Bosons with frustrated hopping on the ruby lattice at filling 1/2

Each site of the infinite ruby lattice (the 3.4.6.4 tiling) holds any number of bosons, n = b†b. A site has 2 hexagon bonds and 2 triangle bonds.
H = Σ_hexagon K_ij + 2 Σ_triangle K_ij + Σ u_i, with K_ij = b_i†b_j + h.c. and u = 2n(n − 1).
Bound e, the lowest energy per site at mean density ⟨n⟩ = 1/2.

Bounds and percentage ranges are rounded outwards (lower ends down, upper ends up). Gaps and other percentages come from the printed numbers.

Anderson's bound writes H as a sum of overlapping cluster Hamiltonians h, each at least its lowest level. A chemical potential handles the density: replacing u by v = u + 4.2n shifts e by 2.1. Each h conserves N = Σ n, so small N can be diagonalized (levels at or near the minimum are rounded down, to certified floors). For the tail of large N, h is bounded by a sum of one-site floors, since ±K_ij ≤ n_i + n_j.
A hexagon bond has h = K₁₂ + (1/6)(v₁ + v₂). On |0, 2⟩, |1, 1⟩, |2, 0⟩ it is [31/15, √2, 0; √2, 1.4, √2; 0, √2, 31/15]. For N = 0…2 the lowest levels are 0, −0.3001, −0.294. For whole n the floor is (1/3)n² − (19/30)n ≥ 0.3n − 0.6 on each end, so h ≥ 0.3N − 1.2, which is at least −0.3 from N = 3 on.
A triangle bond has 2 times the h of a hexagon bond.
So e ≥ −2.1 − 0.3001 − 0.6002 ≥ −3.001.

For the star of bonds around a site, let h be 0.55u + 2.34n at the centre, plus the mean of 0.16u + 0.74n + K over its 2 hexagon neighbours, plus the mean of 0.29u + 1.59n + 2K over its 2 triangle neighbours. For N = 0…5 the lowest levels are 0, −0.282, −0.4058, −0.4056, −0.296, −0.08, and none is below 0.238 from there to N = 8. For whole n the floor is 1.1n² − 1.76n ≥ 0.3n − 0.96 on the centre, 0.16n² − 0.29n ≥ 0.3n − 0.54 on each of 2 tips and 0.29n² − 0.495n ≥ 0.3n − 0.505 on each of 2 tips, so h ≥ 0.3N − 3.05, which is at least −0.35 from N = 9 on. The stars add up to H with u replaced by u + 4.67n, so e ≥ −2.335 − 0.4058 ≥ −2.741.

Trial states bound e from above. The best Gutzwiller product of one-site states that was found has probabilities P(0), P(1), … ≈ 0.646, 0.325, 0.028, 0.001, <0.001, … with |⟨b⟩| = 0.60 on 8 of 12 sites, and 0.409, 0.463, 0.117, 0.011, <0.001, … with |⟨b⟩| = 0.83 on 4 of 12 sites; its phases are optimized over a 12-site cell. From its unrounded amplitudes, on-site energy 0.2852 and hopping −1.7591 give e ≤ −1.473. Products of clusters of 2 sites, holding 1/6 of the hexagon bonds and 1/3 of the triangle bonds, give −1.495. Those of 3 sites, holding all the triangle bonds, give −1.514.

In the table, a cluster's bonds first have equal weights within a class, each with its share of its ends. Then each u, n and bond gets its own weight. The chemical potential is optimized for every entry. Sectors up to the listed N (lower for a row's smaller clusters) are certified one by one. A star's rim is the bonds among its tips. Gaps from the reweighted bounds to −1.514 are relative to T = 1.75, the size of the hopping energy in the cluster product.
clusters | sites | N ≤ | states in the largest sector | e ≥ (equal) | e ≥ (reweighted) | gap | seconds
bonds | 2, 2 | 24 | 25 | −3.001 | −3.001 | 85% | 0.3
pairs of adjacent bonds of one class | 3, 3 | 5 | 21 | −2.813 | −2.812 | 74% | 0.1
triangles + hexagon bonds | 3, 2 | 7 | 36 | −2.195 | −1.855 | 19% | 0.2
4-rings | 4 | 6 | 84 | −2.800 | −2.800 | 73% | 0.05
stars | 5 | 8 | 495 | −2.743 | −2.741 | 70% | 0.4
stars with their rims | 5 | 15 | 3876 | −1.928 | −1.773 | 15% | 39

Once averaged over the lattice's symmetries, a state has the same ⟨n⟩, ⟨u⟩ and ⟨K⟩ throughout each class, and reweighting exploits that. The optimum of the equally weighted stars with their rims has these uncertified averages:
part | averages | its best share of the class's u or K
α: 1 site of degree 4 | ⟨n⟩ = 0.69, ⟨u⟩ = 0.43 | 0.42
β: 2 sites of degree 1 | ⟨n⟩ = 0.93, ⟨u⟩ = 0.79 | 0.20
γ: 2 sites of degree 2 | ⟨n⟩ = 0.17, ⟨u⟩ = 0.005 | 0.38
2 hexagon bonds α–β | ⟨K⟩ = −1.55 | 1.00
2 triangle bonds α–γ | ⟨K⟩ = −0.66 | 0.69
1 triangle bond γ–γ | ⟨K⟩ = 0.29 | 0.31
After reweighting, ⟨u⟩ = 0.17 on sites, ⟨K⟩ = −0.98 on hexagon bonds and ⟨K⟩ = −0.48 on triangle bonds. Leaving the weights of n, of u or of the bonds unoptimized gives −1.836, −1.776 or −1.783. With all weights free, also making equivalent sites agree on every P(n) up to n = 4 adds nothing visible. At the reweighted optimum (−1.773) the 5-site cluster has N = 2 and 3 with weights 0.50 and 0.50, and P(n) ≈ 0.541, 0.418, 0.040, 0.001, <0.001, … on a site of degree 4, against 0.556, 0.390, 0.051, 0.003, <0.001, … in the cluster product. Thus −1.773 ≤ e ≤ −1.514, and the Gutzwiller bound is too high by 2.3% to 18% of T.

With the hopping scaled by s, using reweighted stars with their rims:
s | e ≥ | Gutzwiller e ≤ | its largest |⟨b⟩|
1/4 | −0.377 | −0.271 | 0.64
1/2 | −0.821 | −0.631 | 0.74
3/4 | −1.291 | −1.040 | 0.81
5/4 | −2.261 | −1.918 | 0.85
3/2 | −2.752 (limited by the tail) | −2.369 | 0.86
2 | −3.841 (limited by the tail) | −3.284 | 0.87
As e is concave in s, the true hopping energy at s = 1 is at least (−3.841 + 1.514)/1 = −2.327 and at most (−1.514 + 0.377)/0.75 = −1.516.